(s + d)⊗h pseudo-Jahn–Teller model: bounds on ⟨σz⟩

A level |s⟩ (σz = −1) and five degenerate levels |i⟩ (σz = +1) are mixed by five degenerate vibrations aᵢ. Their number of quanta, N = Σaᵢ†aᵢ, has no cut-off, and in units of one quantum
H = N + 0.5σz + 0.6Σᵢ(|s⟩⟨i| + |i⟩⟨s|)(aᵢ + aᵢ†).
Enclose ⟨σz⟩ in the lowest of the states that H connects to |s⟩ with no quanta.

Bounds are rounded outwards (lower ones down, upper ones up), and pivots are rounded down. Widths come from the printed numbers.

Rotations and reflections leave one state for each N: (Σaᵢ†²)ʲ on the starting state for N = 2j, and Σaᵢ†|i⟩⟨s| on that for N = 2j+1. Raising an |s⟩ state gives Σaᵢaᵢ† = N + 5 as the squared norm, and lowering it gives N. In this chain d(n) = ⟨n|H|n⟩ and β(n) = ⟨n−1|H|n⟩², counting sites from 0.
d(2j) = 2j − 0.5, β(2j) = 0.36(2j).
d(2j+1) = (2j+1) + 0.5 = 2j + 1.5, β(2j+1) = 0.36(2j+5).
Thus d = −0.5, 1.5, 1.5, 3.5, 3.5, 5.5, 5.5, 7.5, … and β = 0, 1.8, 0.72, 2.52, 1.44, 3.24, 2.16, 3.96, ….

The lowest state is a trial state for H + εσz, whose lowest level therefore obeys E(ε) ≤ E(0) + ε⟨σz⟩. So E(0) is needed from above, and E(±ε) from below. The state ψ = (50, −28, 11, −4, 1) has Σψ² = 3422 and Σdψ² = −1250 + 1176 + 181.5 + 56 + 3.5 = 167, and the links subtract 2(1400√1.8 + 308√0.72 + 44√2.52 + 4√1.44) ≥ 4428.58, so ⟨H⟩ ≤ (167 − 4428.58)/3422 ≤ −1.2453. Its own value of σz, (−2500 + 784 − 121 + 16 − 1)/3422 ≈ −0.532, is no bound.

For ε = 0.05, d(2j) = 2j − 0.55 and d(2j+1) = 2j + 1.55. For any weight q > 0, a link can lower the energy by at most qψ(n)² + (β/q)ψ(n−1)², by a completed square. So H ≥ diag R, with R(n) = d(n) − q(n) − β(n+1)/q(n+1) and q(0) = 0. The weights q(2j) = 0.9(2j) and q(2j+1) = 0.6(2j+5) give
R(2j) = 2j − 0.55 − 0.9(2j) − 0.6 = 0.2j − 1.15,
R(2j+1) = 2j + 1.55 − 0.6(2j+5) − 0.4 = 0.8j − 1.85.
Beyond site 4, R(n) ≥ R(6) = −0.55 ≥ x = −1.2731, so there the pivots of H − x, eliminated inwards by p(n) = d(n) − x − β(n+1)/p(n+1), are at least q(n). From q(5) = 5.4, rounding down:
p(4): 4.7231 − 3.24/5.4 → 4.1231
p(3): 4.8231 − 1.44/4.1231 → 4.4738
p(2): 2.7231 − 2.52/4.4738 → 2.1598
p(1): 2.8231 − 0.72/2.1598 → 2.4897
p(0): 0.7231 − 1.8/2.4897 → 0.0001
All are positive, so E(0.05) ≥ −1.2731.

For ε = −0.05, d(2j) = 2j − 0.45 and d(2j+1) = 2j + 1.45. The same q gives R(2j) = 0.2j − 1.05 and R(2j+1) = 0.8j − 1.95. Beyond site 4, R(n) ≥ R(6) = −0.45 ≥ x = −1.2194, and from q(5) = 5.4:
p(4): 4.7694 − 3.24/5.4 → 4.1694
p(3): 4.6694 − 1.44/4.1694 → 4.324
p(2): 2.7694 − 2.52/4.324 → 2.1866
p(1): 2.6694 − 0.72/2.1866 → 2.3401
p(0): 0.7694 − 1.8/2.3401 → 0.0002
So E(−0.05) ≥ −1.2194.

Hence ⟨σz⟩ ≥ (−1.2731 + 1.2453)/0.05 = −0.556 and ⟨σz⟩ ≤ (−1.2453 + 1.2194)/0.05 = −0.518. With more digits in the energies:
last site kept | ε | lower | upper | width/range of σz
2 | ±0.1 | −0.74 | −0.29 | 0.23
2 | ±0.01 | −2.22 | 1.13 | 1.7
2 | ±0.001 | −17.2 | 16.2 | 17
4 | ±0.1 | −0.561 | −0.513 | 0.024
4 | ±0.01 | −0.560 | −0.516 | 0.022
4 | ±0.001 | −0.74 | −0.34 | 0.20
9 | ±0.1 | −0.559 | −0.515 | 0.022
9 | ±0.01 | −0.5399 | −0.5355 | 0.0022
9 | ±0.001 | −0.53790 | −0.53746 | 2.2e-4

The curvature −E″(0) ≈ 0.43 adds about 0.43|ε| to the width at small ε, while errors in the energies are divided by |ε|. From the row with last site 9 and ε = ±0.001, −0.53790 ≤ ⟨σz⟩ ≤ −0.53746.